Effective mass along ∇x from the ground state's density, in a base-centred monoclinic lattice with space group C2

In the infinite continuum, H = −∇² + (∇²√ρ)/√ρ has ground state √ρ, where

ρ = 1 − 0.5 C₁ − 0.35 C₂ + 0.2 C₃
C₁ = cos z
C₂ = cos x cos y
C₃ = cos(x − z) sin y

The coordinates are the phases of the reciprocal basis vectors, in which ∇² = ∂x² + 0.5∂x∂z + 1.25∂y² + 1.5∂z². For small k along ∇x the lowest band is φ|k|². Bound φ = m/m*, which is also a mean-field condensate's superfluid fraction at this density.

Bounds are rounded outwards (lower ones down, upper ones up). Percentages come from the printed numbers.

For periodic u, the state √ρ exp(iκ(x + u)) has energy κ²J, where J = ⟨ρ|∇(x + u)|²⟩ is a mean over the cell. The best u is exact to order κ², so φ = min J. Subdividing the cell proves 0.09 ≤ ρ ≤ 1.91, so φ ≥ 0.09. By Cauchy–Schwarz, any conserved current also gives a lower bound. A uniform one gives φ ≥ 1/⟨1/ρ⟩ ≥ 0.77. At fixed x, ρ averages to 1, so no u(x) improves on φ ≤ 1.

Any u has a residual r = ∇·ρ∇(x + u), and correcting it would lower J by exactly ⟨r (−∇·ρ∇)⁻¹ r⟩. Replacing ρ there by its extremes puts the minimum between J − R/0.09 and J − R/1.91, where R = ⟨r (−∇²)⁻¹ r⟩. These 14 waves are needed, with −∇²f = tf:

wave | t | mean square
f₁ = sin z | 1.5 | 1/2
f₂ = sin x cos y | 2.25 | 1/4
f₃ = sin(x − z) sin y | 3.25 | 1/4
f₄ = sin x sin y | 2.25 | 1/4
f₅ = sin(x − z) cos y | 3.25 | 1/4
f₆ = sin 2x | 4 | 1/2
f₇ = sin(x + z) cos y | 4.25 | 1/4
f₈ = sin 2z | 6 | 1/2
f₉ = sin 2y sin z | 6.5 | 1/4
f₁₀ = sin(x − 2z) sin y | 7.25 | 1/4
f₁₁ = sin(2x − 2z) | 8 | 1/2
f₁₂ = sin 2x cos 2y | 9 | 1/4
f₁₃ = sin(2x − z) sin 2y | 9.5 | 1/4
f₁₄ = sin(2x − 2z) cos 2y | 13 | 1/4

∇x·∇C₁ = −0.25 f₁, ∇x·∇C₂ = −f₂ and ∇x·∇C₃ = −0.75 f₃. So u = 0 has r = 0.125 f₁ + 0.35 f₂ − 0.15 f₃ and R = 0.125²×(1/2)/1.5 + 0.35²×(1/4)/2.25 + 0.15²×(1/4)/3.25 ≈ 0.02055, giving 0.771 ≤ φ ≤ 0.990. Next vary u in f₁, f₂ and f₃.

−∇·(C₁∇f₁) = (3/2) f₈
−∇·(C₂∇f₁) = −(5/8) f₅ + (7/8) f₇
−∇·(C₃∇f₁) = (1/8) f₄ − (11/8) f₁₀
−∇·(C₁∇f₂) = f₅ + (5/4) f₇
−∇·(C₂∇f₂) = (1/2) f₆ + (9/8) f₁₂
−∇·(C₃∇f₂) = (11/16) f₉ + (17/16) f₁₃
−∇·(C₁∇f₃) = f₄ + (9/4) f₁₀
−∇·(C₂∇f₃) = −(15/16) f₉ + (21/16) f₁₃
−∇·(C₃∇f₃) = f₁₁ − (13/8) f₁₄

With coefficients c₁, c₂ and c₃, J = 1 − 0.125 c₁ − 0.175 c₂ + 0.075 c₃ + 0.75 c₁² + 0.5625 c₂² + 0.8125 c₃². Near its minimum, u = 0.08 f₁ + 0.16 f₂ − 0.05 f₃ has J ≈ 0.9795 and
r = 0.005 f₁ − 0.01 f₂ + 0.0125 f₃ − 0.027 f₄ + 0.0625 f₅ + 0.028 f₆ + 0.1245 f₇ + 0.06 f₈ − 0.00559375 f₉ − 0.03425 f₁₀ + 0.01 f₁₁ + 0.063 f₁₂ − 0.05696875 f₁₃ − 0.01625 f₁₄.
Then R ≈ 0.00197 (its largest parts being 46% from f₇, 15% from f₅ and 15% from f₈), so 0.957 ≤ φ ≤ 0.979. The best u has the symmetry of ∇x·∇ρ, and all such waves up to a cutoff give:

symmetrized waves in u | J ≤ | φ ≥ | φ ≤ | width/(1 − φ) | time
5 with t ≤ 3.25 | 0.980 | 0.961 | 0.979 | 78% | 5 ms
13 with t ≤ 6.5 | 0.9776 | 0.9729 | 0.9774 | 20% | 1 ms
30 with t ≤ 11.5 | 0.97711 | 0.97612 | 0.97707 | 4.1% | 1 ms
67 with t ≤ 19.5 | 0.97700 | 0.97681 | 0.97699 | 0.78% | 6 ms
150 with t ≤ 34.25 | 0.976971 | 0.976946 | 0.976970 | 0.10% | 3 ms
331 with t ≤ 57 | 0.9769666 | 0.9769638 | 0.9769665 | 0.012% | 16 ms
504 with t ≤ 75.25 | 0.97696618 | 0.97696551 | 0.97696615 | 0.0028% | 30 ms

So 1.02357691 ≤ m*/m ≤ 1.02357759. Second order in ρ − 1 gives 1 − 0.02055, which is provably too high, by about 11% of 1 − φ. Along ∇y, φ lies in [0.9763, 0.9764], so that direction is heavier. Along ∇z, φ lies in [0.8570, 0.8571], so that direction is heavier.

Changing the modulation gives:

ρ | second order | certified φ
1 − 0.25 C₁ − 0.175 C₂ + 0.1 C₃ | 0.9949 | [0.9947, 0.9948]
1 − 0.35 C₂ + 0.2 C₃ | 0.9847 | [0.9843, 0.9844]
1 − 0.5 C₁ + 0.2 C₃ | 0.9931 | [0.9925, 0.9926]
1 − 0.5 C₁ − 0.35 C₂ | 0.9812 | [0.9790, 0.9791]